Lower bounds from smaller clusters, for charges (−3, +4, +3, −3) of masses (5, 1.5, 1.5, 1) in a plane

Four point charges move in a continuous plane, with H = Σ pᵢ²/2mᵢ + Σᵢ<ⱼ qᵢqⱼ/rᵢⱼ and ħ = 1. Particles 1 to 4 have charges −3, +4, +3, −3 and masses 5, 1.5, 1.5, 1. E is the bottom of the spectrum, at zero total momentum. Labels such as 12 name groups of particles. Bound E by splitting H.

Bounds are rounded outwards (lower ones down, upper ones up), with each ν in the sums over pairs rounded down. Gaps, and percentages of them, come from the printed numbers.

If H is split into pieces, E is at least the sum of their ground energies. An attraction −g/r with kinetic energy νk²/2, where the momentum k is conjugate to the separation, has the ground energy −2g²/ν. An isolated pair has ν = 1/mᵢ + 1/mⱼ:
attracting pairs | g | ν | energy alone
12 | 12 | 13/15 | −332.3
13 | 9 | 13/15 | −186.9
24 | 12 | 5/3 | −172.8
34 | 9 | 5/3 | −97.2

Drop the repulsions (14, 23) and divide each particle's kinetic energy equally among its attractions. Rounded down, the pairs get ν₁₂ = ν₁₃ = 13/30; ν₂₄ = ν₃₄ = 5/6, so E ≥ −2[144/(13/30) + 81/(13/30) + 144/(5/6) + 81/(5/6)] ≥ −1578.5. Better, particle 1 gives 0.6 to 12 and 0.4 to 13; 2 gives 0.91 to 12 and 0.09 to 24; 3 gives 0.69 to 13 and 0.31 to 34; 4 gives 0.66 to 24 and 0.34 to 34. Then ν₁₂ = 0.7266; ν₁₃ = 0.54; ν₂₄ = 0.72; ν₃₄ = 0.5466, and E ≥ −2[144/0.7266 + 81/0.54 + 144/0.72 + 81/0.5466] ≥ −1392.8.

At zero total momentum p₁ can be eliminated, and any combination Σcₙpₙ with cⱼ − cᵢ = 1 (and c₁ = 0) is conjugate to the separation of i and j. A semidefinite program picks
k₁₂ = p₂ + 0.21p₃ + 0.43p₄, ν₁₂ = 0.763
k₁₃ = 0.15p₂ + p₃ + 0.34p₄, ν₁₃ = 0.682
k₂₄ = −0.26p₂ + 0.13p₃ + 0.74p₄, ν₂₄ = 1.126
k₃₄ = 0.09p₂ − 0.37p₃ + 0.63p₄, ν₃₄ = 0.903
To three decimals, Σνk² is 0.862p₂² + 0.858p₃² + 1.195p₄² + 0.389p₂·p₃ + 0.395p₂·p₄ + 0.397p₃·p₄, and twice the kinetic energy is 0.867p₂² + 0.867p₃² + 1.2p₄² + 0.4p₂·p₃ + 0.4p₂·p₄ + 0.4p₃·p₄. Unrounded, the latter minus the former is positive semidefinite. So E ≥ −2[144/0.763 + 81/0.682 + 144/1.126 + 81/0.903] ≥ −1050.2.

A triple can also keep part of a repulsion. Each takes a positive part of the kinetic form, which fixes its three ν (rounded here, with their shares of the isolated values; the rest of each is spent in triples that lack that pair). Its energy is at least inf (hφ)/φ for its Hamiltonian h and any φ > 0 (Barta). Here log φ is a polynomial of 255 terms in compactified distances, and Bernstein expansions verify the infimum. With optimized shares:
123: potential −6.72/r₁₂ − 7.83/r₁₃ + 8.64/r₂₃, with ν₁₂ = 0.4532 (52%), ν₁₃ = 0.6181 (71%), ν₂₃ = 0.4757 (36%). Its pair 12 alone would have −199.3, and the triple is above −207.13.
124: potential −5.28/r₁₂ − 8.64/r₂₄ + 7.47/r₁₄, with ν₁₂ = 0.4042 (47%), ν₂₄ = 0.9606 (58%), ν₁₄ = 0.2645 (22%). Its pair 24 alone would have −155.4, and the triple is above −173.06, by a smaller φ of 107 terms.
134: potential −1.17/r₁₃ − 3.06/r₃₄ + 1.53/r₁₄, with ν₁₃ = 0.1550 (18%), ν₃₄ = 0.4538 (27%), ν₁₄ = 0.0969 (8.1%). Its pair 34 alone would have −41.27, and the triple is above −42.68.
234: potential −3.36/r₂₄ − 5.94/r₃₄ + 3.36/r₂₃, with ν₂₄ = 0.5402 (32%), ν₃₄ = 0.9207 (55%), ν₂₃ = 0.1054 (7.9%). Its pair 34 alone would have −76.65, and the triple is above −95.38, by a smaller φ of 71 terms.
So E ≥ −207.13 − 173.06 − 42.68 − 95.38 ≥ −518.3.

From above, 200 correlated Gaussians give E ≤ −445.3, in ball arithmetic. Relative to that energy:
pieces | E ≥ | gap | seconds
pairs, equal shares | −1578.5 | 254% | –
pairs, tuned shares | −1392.8 | 213% | –
pairs, mixed momenta | −1050.2 | 136% | 0.02
triples | −518.3 | 16% | 210
Thus −518.3 ≤ E ≤ −445.3, from the row for triples. Triples close 88% of the gap that pairs leave.

The rest is uncertified. The triples' own trial energies add up to −500.1, so up to about 25% of their gap comes from bounding them, and the rest from the splitting. With the repulsions dropped, the best triples would give about −1010. In the Gaussian state the repulsion is 131 (14) and 158 (23), or 48% of the pairs' gap of 604.9. Each triple's mean in that state exceeds its bound. The last column is the loss, relative to |E|, of the best splitting without that triple and its copies.
triple | mean | excess, over all copies | loss without it
123 | −189.89 | 17.24 | 23%
124 | −148.50 | 24.56 | 23%
134 | −32.93 | 9.75 | 1.0%
234 | −74.08 | 21.30 | 9.8%

The relaxations' optimal ⟨1/r⟩, beside the Gaussian state's:
pairs | coupling | pairs' optimum | triples' optimum | Gaussians
12 | −12 | 62.9 | 44 | 49.4
13 | −9 | 52.8 | 28 | 20.0
14 | +9 | dropped | 14 | 14.6
23 | +12 | dropped | 12 | 13.2
24 | −12 | 42.6 | 23 | 18.6
34 | −9 | 39.9 | 23 | 20.6